Making a bootstrap see the offset charge of a loop of three Josephson junctions

Superconducting islands 1 and 2 and the ground, 0, are joined by the junctions 1–0, 1–2 (flux phase π) and 2–0. A junction of the default area, 1, has capacitance C and Josephson energy 0.25, in units of e²/2C. H = 4(n − g)ᵀc⁻¹(n − g) + V, where c is the capacitance matrix in units of C, nⱼ = −i ∂/∂φⱼ counts Cooper pairs, with no cut-off, the offset charges are g = (0.25, 0), and
  V = −0.25 cos φ₁ − 0.25 cos φ₂ + 0.25 cos(φ₁ − φ₂).
Bound the ground energy E₀.

Bounds, including those on the charging energy, ε and the shift, are rounded outwards (lower ones down, upper ones up). Gaps and percentages come from the printed numbers.

Here c = [2, −1; −1, 2], so the charging energy at g = 0 is (8n₁² + 8n₁n₂ + 8n₂²)/3. With the offsets it is (16n₁² + 16n₁n₂ + 16n₂² − 8n₁ − 4n₂ + 1)/6. With uⱼ = exp(iφⱼ), n − g has the same commutators as n, so squares alone can't prove more than the ground energy at g = 0. But charges are integers, which makes each of these products P nonnegative:
  n₁(n₁ − 1), n₂(n₂ − 1), (n₁ + n₂)(n₁ + n₂ − 1), (n₁ − n₂)(n₁ − n₂ − 1)

Subtracting
  0.6n₁(n₁ − 1) + 0.6(n₁ + n₂)(n₁ + n₂ − 1)
leaves the charging energy (44n₁² + 44n₁n₂ + 62n₂² − 4n₁ − 2n₂ + 5)/30, which is at least 0.1636 for all real n. Its offset can only raise the energy, so E₀ ≥ 0.1636 + min ε, where ε is the local energy of any exp F under (22n₁² + 22n₁n₂ + 31n₂²)/15 + V. Take
  F = 0.14 cos φ₁ + 0.1 cos φ₂ − 0.1 cos(φ₁ − φ₂)
  ∂₁F = −0.14 sin φ₁ + 0.1 sin(φ₁ − φ₂)
  ∂₂F = −0.1 sin φ₂ − 0.1 sin(φ₁ − φ₂)
  ε = (−2628 − 2350 cos φ₁ − 2480 cos φ₂ + 1078 cos 2φ₁ + 770 cos(φ₁ + φ₂) + 2480 cos(φ₁ − φ₂) + 775 cos 2φ₂ − 770 cos(2φ₁ − φ₂) − 1000 cos(φ₁ − 2φ₂) + 775 cos(2φ₁ − 2φ₂))/75000
A sum of squares proves ε ≥ −0.073, so E₀ ≥ 0.0906. On the charge states (0, −1), (0, 0), (0, 1), (1, −1), (1, 0),
  H = [3.5, −0.125, 0, −0.125, 0; −0.125, 1/6, −0.125, 0.125, −0.125; 0, −0.125, 13/6, 0, 0.125; −0.125, 0.125, 0, 13/6, −0.125; 0, −0.125, 0.125, −0.125, 1.5],
and the vector (0.04, 1, 0.06, −0.05, 0.08) gives E₀ ≤ 0.1384.

Level L imposes ⟨O†O⟩ ≥ 0 on products of up to L of V's exponentials, or up to L − 1 and one charge, and ⟨O†PO⟩ ≥ 0 on products of up to L − 1. The duals are checked exactly. The gap is the distance to the best upper bound, relative to the shift E₀(g) − E₀(0) ≈ 0.163.

L | free moments | lower bound without P | with P | gap | seconds
1 | 20 | −0.058 | 0.087 | 0.27 | 0.03
2 | 98 | −0.03198 | 0.13048 | 0.0010 | 0.3
3 | 248 | −0.03189358 | 0.13064448 | 1.2×10⁻⁶ | 10

A trial state with all |nⱼ| ≤ 15 gives E₀ ≤ 0.13064468. At g = 0, the last bound without P and a similar trial state put E₀(0) in [−0.03189358, −0.03189328], so the shift lies in [0.16253776, 0.16253826].

kept at level 2 (selected cases) | lower bound | part of the full gain
no P | −0.0320 | 0%
only ⟨P⟩ ≥ 0 | 0.1198 | 93.5%
only single islands' P | 0.1303 | 99.94%
only P = n₁(n₁ − 1) | 0.0900 | 75.1%
only P = n₂(n₂ − 1) | −0.0320 | 0%
only P = (n₁ + n₂)(n₁ + n₂ − 1) | 0.0900 | 75.1%
everything | 0.1304 | 100%

The last optimum without P has ⟨n⟩ = g, and its least ⟨P⟩ is ⟨n₁(n₁ − 1)⟩ = −0.18, which no integer charge allows.

As the first offset varies:

g₁ | E₀, from level 2 and a trial state
0 | [−0.031975, −0.031893]
0.1 | [−0.00590, −0.00578]
0.2 | [0.07218, 0.07233]
0.3 | [0.20130, 0.20148]
0.4 | [0.37690, 0.37712]